When does the finite-range well 1 + r² first bind in the s wave? Pointwise and averaged bounds

Take H = −∇² − g v(r) (ħ = 1, mass ½) in the continuum in three dimensions, with v(r) = 1 + r² for r < 1 and v = 0 beyond. Bound states with ℓ = 0 appear at g = g₁, g₂, …. Write the radial function at zero energy as f, and bound g₁ by iterating from f₀ = 1 − r²/3. Compare the start 1 − r⁴/5, and the case of ℓ = 1.

Bounds are rounded outwards (lower ones down, upper ones up), and Temple's parameter ρ is rounded down. Errors and gaps come from the printed numbers.

Let h = Gf be the bounded solution of −h″ − 2h′/r = v f on r ≤ 1 with h′(1) = −h(1), which joins on to the radial function 1/r outside. G has a positive kernel and eigenvalues 1/gⱼ, so g₁ lies between the extremes of f/Gf for any positive f (Collatz–Wielandt). Put fₙ₊₁ = Gfₙ.

v f₀ = 1 + 2r²/3 − r⁴/3
f₁ = 11/18 − r²/6 − r⁴/30 + r⁶/126
f₀/f₁ has its minimum (2/3)/(44/105) = 35/22 ≈ 1.5909 at r = 1, and has its maximum 1/(11/18) = 18/11 ≈ 1.6364 at r = 0. Indeed f₀ − (35/22)f₁ = (1 − r²)²(11 − 5r²)/396 ≥ 0.
v f₁ = 11/18 + 4r²/9 − r⁴/5 − 8r⁶/315 + r⁸/126
f₂ = 8/21 − 11r²/108 − r⁴/45 + r⁶/210 + r⁸/2835 − r¹⁰/13860
f₁/f₂ has its minimum (44/105)/(8168/31185) = 3267/2042 ≈ 1.5999 at r = 1, and has its maximum (11/18)/(8/21) = 77/48 ≈ 1.6042 at r = 0. Indeed f₁ − (3267/2042)f₂ = (1 − r²)²(4180 − 1195r² − 858r⁴ + 297r⁶)/2572920 ≥ 0.

G is symmetric, so aᵢ₊ⱼ = ∫₀¹ r² v fᵢ fⱼ dr depends only on i + j, and each aₖ/aₖ₊₁ is a Rayleigh quotient above g₁.
a₀ = 1/3 + 1/15 − 5/63 + 1/81 = 944/2835 ≈ 0.3329806
a₁ = 11/54 + 13/270 − 47/945 + 13/2835 + 31/20790 − 1/4914 = 16864/81081 ≈ 0.2079895, a₀/a₁ = 8437/5270 ≈ 1.600949
a₂ ≈ 0.12992222, a₁/a₂ = 14110425/8814182 ≈ 1.600877
a₃ ≈ 0.081157225, a₂/a₃ ≈ 1.600871
a₄ ≈ 0.050695701, a₃/a₄ ≈ 1.600870

Temple's inequality needs a number ρ ≤ g₂. Here Tr G = ∫₀¹ r v dr = 3/4 = 0.75, so g₁ ≤ a₁/a₂ ≤ 1.601 gives g₂ ≥ 1/(3/4 − 1/1.601) ≥ 7.97. With ρ = 7.97, g₁ ≥ (ρaₖ₊₁ − aₖ)/(ρaₖ₊₂ − aₖ₊₁) if the numerator is positive, and k = 0 gives about 1.324696/0.8274905. The row for fₙ gives the extremes of fₙ₋₁/fₙ, and then Temple's lower and Rayleigh's upper bound from the unrounded moments up to a₂ₙ, each pair with its relative gap.

iterate | least ratio | greatest | gap/g₁ | Temple | Rayleigh | gap/g₁
f₁ | 1.5909 | 1.637 | 2.9% | 1.600859 | 1.6008775 | 0.0012%
f₂ | 1.59990 | 1.6042 | 0.27% | 1.600869782 | 1.600869948 | 0.000010%

A validated node count gives 1.600869877 < g₁ < 1.600869879, and g₂ ≈ 16.72. Measured from the middle of that interval, the last step divided the least ratio's error by 10 and Rayleigh's by 110.

Starting instead from f₀ = 1 − r⁴/5:
v f₀ = 1 + r² − r⁴/5 − r⁶/5
f₁ = 83/120 − r²/6 − r⁴/20 + r⁶/210 + r⁸/360
f₀/f₁ has its minimum 1/(83/120) = 120/83 ≈ 1.4458 at r = 0, and has its maximum (4/5)/(152/315) = 63/38 ≈ 1.6579 at r = 1. Indeed f₀ − (120/83)f₁ = r²(2100 − 1113r² − 60r⁴ − 35r⁶)/8715 ≥ 0.
v f₁ = 83/120 + 21r²/40 − 13r⁴/60 − 19r⁶/420 + 19r⁸/2520 + r¹⁰/360
f₂ = 65969/151200 − 83r²/720 − 21r⁴/800 + 13r⁶/2520 + 19r⁸/30240 − 19r¹⁰/277200 − r¹²/56160
f₁/f₂ has its minimum (83/120)/(65969/151200) = 104580/65969 ≈ 1.5853 at r = 0, and has its maximum (152/315)/(203024/675675) = 40755/25378 ≈ 1.6059 at r = 1. Indeed f₁ − (104580/65969)f₂ = r²(382311930 − 199360161r² − 81211416r⁴ + 42356314r⁶ + 2583126r⁸ + 671055r¹⁰)/23772588840 ≥ 0.
a₀ = 1/3 + 1/5 − 2/35 − 2/45 + 1/275 + 1/325 = 98752/225225 ≈ 0.4384593
a₁ = 5236864/19144125 ≈ 0.2735494, a₀/a₁ = 131155/81826 ≈ 1.602852
a₂ ≈ 0.1708553, a₁/a₂ ≈ 1.601059
So a₁/a₂ gives g₁ ≤ 1.60106, an error of 0.012% instead of 0.00048%, and f₁/f₂ lies between 1.585 and 1.6060, a gap of 1.3% instead of 0.27%.

For ℓ = 1, the radial function is r f, −h″ − 4h′/r = v f with h′(1) = −3h(1), and aᵢ₊ⱼ = ∫₀¹ r⁴ v fᵢ fⱼ dr. From f₀ = 1 − 3r²/5:
v f₀ = 1 + 2r²/5 − 3r⁴/5
f₁ = 1/6 − r²/10 − r⁴/70 + r⁶/90
f₀/f₁ has its minimum 1/(1/6) = 6 at r = 0, and has its maximum (2/5)/(4/63) = 63/10 = 6.3 at r = 1. Indeed f₀ − 6f₁ = r⁴(9 − 7r²)/105 ≥ 0.
v f₁ = 1/6 + r²/15 − 4r⁴/35 − r⁶/315 + r⁸/90
f₂ = 49/1800 − r²/60 − r⁴/420 + 2r⁶/945 + r⁸/27720 − r¹⁰/11700
f₁/f₂ has its minimum (1/6)/(49/1800) = 300/49 ≈ 6.1224 at r = 0, and has its maximum (4/63)/(1384/135135) = 2145/346 ≈ 6.1994 at r = 1. Indeed f₁ − (300/49)f₂ = r²(3003 + 429r² − 2717r⁴ − 325r⁶ + 770r⁸)/1471470 ≥ 0.
a₀ = 1/5 − 1/35 − 7/75 + 9/275 = 128/1155 ≈ 0.1108225
a₁ = 1/30 − 1/210 − 3/175 + 103/17325 + 41/40950 − 1/2250 = 20192/1126125 ≈ 0.01793051, a₀/a₁ = 3900/631 ≈ 6.180666
a₂ ≈ 0.0029016607, a₁/a₂ = 611439/98948 ≈ 6.179397
a₃ ≈ 0.00046958971, a₂/a₃ = 35843913/5800793 ≈ 6.179140
a₄ ≈ 0.000075996629, a₃/a₄ ≈ 6.179086
Tr G = 1/4 = 0.25 and g₁ ≤ a₁/a₂ ≤ 6.18 allow ρ = 11.3. Temple's quotient at f₂ is about 0.002404703/0.0003891722, so the moments give 6.179020 ≤ g₁ ≤ 6.179087, while f₁/f₂ lies between 6.122 and 6.200. These gaps are 0.0011% and 1.3% of the node count's g₁ ≈ 6.17907.